Symmetry sectors of spinless fermions on two tetrahedra that share an edge

The bonds ⟨ij⟩ are 1–2, 1–3, 1–4, 2–3, 2–4, 3–4, 3–5, 3–6, 4–5, 4–6, 5–6. N fermions have H = Σ [V nᵢnⱼ − t(cᵢ†cⱼ + cⱼ†cᵢ)]. Enclose the lowest eigenvalue E₀, and find its symmetry, for
  (a) N = 2; t = −1; V = −1
  (b) N = 2; t = 1; V = 4
  (c) N = 2; t = 1; V = −1 on 1–2, 3–4, 5–6 and −4 elsewhere

Bounds are rounded outwards (lower ones down, upper ones up), and the distance from E₀ to the levels of any other sector is rounded down.

(a) Label each site by its occupation, and order the creation operators by site. A symmetry relabels them, and reordering gives a sign. Split the 15 states by their signs under the site swap (1 2)(3 4)(5 6), the site swap (1 5)(2 6)(3 4) and the site swap (1 6)(2 5)(3 4). In a sector, the amplitudes of a few configurations fix the rest, and each row below gives Hψ at one of them.

Sector (+ + +), on 101000: one level, 1.

Sector (+ + −), on 101000: one level, −3.

Sector (+ − +), on 101000: one level, −3.

Sector (+ − −), on 101000, 100010, 100001: [[1, 1, 1], [4, 0, 2], [4, 2, 0]]. Its characteristic polynomial is x³ − x² − 12x − 12 = (x + 2)(x² − 3x − 6). The factor x² − 3x − 6 first vanishes at 3/2 − √33/2 ≈ −1.37. The lowest root is −2.

Sector (− + +), on 101000: one level, −1.

Sector (− + −), on 110000, 101000, 100001: [[−1, 4, 0], [1, −1, 1], [0, 4, 0]]. Its polynomial is x³ + 2x² − 7x − 4. At x = −3.63 − u, it is −(u³ + 8.89u² + 18.0107u + 0.0683…), which has no zero for u ≥ 0, and at x = −3.62 it has the other sign, about 0.11. So the lowest root lies between −3.63 and −3.62.

Sector (− − +), on 110000, 101000, 100010: [[−1, 4, 0], [1, −1, 1], [0, 4, 0]]. Its polynomial is that of (− + −).

Sector (− − −), on 101000, 001100: [[−1, −1], [−8, −1]]. Its polynomial is x² + 2x − 7. The lowest root is −1 − 2√2 ≈ −3.8284.

So E₀ = −1 − 2√2 ≈ −3.8284, in sector (− − −). Every level of the other sectors is at least 0.19 higher. A bound from the fully symmetric sector alone would have been false.

(b) Split the 15 states by their signs under the site swap (1 2)(3 4)(5 6), the site swap (1 5)(2 6)(3 4) and the site swap (1 6)(2 5)(3 4).

Sector (+ + +), on 101000: one level, 2.

Sector (+ + −), on 101000: one level, 6.

Sector (+ − +), on 101000: one level, 6.

Sector (+ − −), on 101000, 100010, 100001: [[2, −1, −1], [−4, 0, −2], [−4, −2, 0]]. Its polynomial is x³ − 2x² − 12x + 24 = (x − 2)(x² − 12). The lowest root is −2√3 ≈ −3.4641.

Sector (− + +), on 101000: one level, 4.

Sector (− + −), on 110000, 101000, 100001: [[4, −4, 0], [−1, 4, −1], [0, −4, 0]]. Its polynomial is x³ − 8x² + 8x + 16. At x = −1 − u, it is −(u³ + 11u² + 27u + 1), and at x = −0.9 it is 1.591. So the lowest root lies between −1 and −0.9.

Sector (− − +), on 110000, 101000, 100010: [[4, −4, 0], [−1, 4, −1], [0, −4, 0]]. Its polynomial is that of (− + −).

Sector (− − −), on 101000, 001100: [[4, 1], [8, 4]]. Its polynomial is x² − 8x + 8. The lowest root is 4 − 2√2 ≈ 1.1716.

So E₀ = −2√3 ≈ −3.4641, in sector (+ − −). Every level of the other sectors is at least 2.46 higher. A bound from the fully symmetric sector alone would have been false.

(c) Split the 15 states by their signs under the site swap (1 2)(3 4)(5 6), the site swap (1 5)(2 6)(3 4) and the site swap (1 6)(2 5)(3 4).

Sector (+ + +), on 101000: one level, −6.

Sector (+ + −), on 101000: one level, −2.

Sector (+ − +), on 101000: one level, −2.

Sector (+ − −), on 101000, 100010, 100001: [[−6, −1, −1], [−4, 0, −2], [−4, −2, 0]]. Its polynomial is x³ + 6x² − 12x − 8 = (x − 2)(x² + 8x + 4). The lowest root is −4 − 2√3 ≈ −7.4641.

Sector (− + +), on 101000: one level, −4.

Sector (− + −), on 110000, 101000, 100001: [[−1, −4, 0], [−1, −4, −1], [0, −4, 0]]. Each diagonal entry, less the sizes of the rest of its row, gives the start of a Gershgorin disc: −5, −6, −4. So no level is below −6.

Sector (− − +), on 110000, 101000, 100010: [[−1, −4, 0], [−1, −4, −1], [0, −4, 0]]. Gershgorin's discs start at −5, −6, −4. So no level is below −6.

Sector (− − −), on 101000, 001100: [[−4, 1], [8, −1]]. Its polynomial is x² + 5x − 4. The lowest root is −5/2 − √41/2 ≈ −5.7016.

So E₀ = −4 − 2√3 ≈ −7.4641, in sector (+ − −). Every level of the other sectors is at least 1.46 higher. A bound from the fully symmetric sector alone would have been false.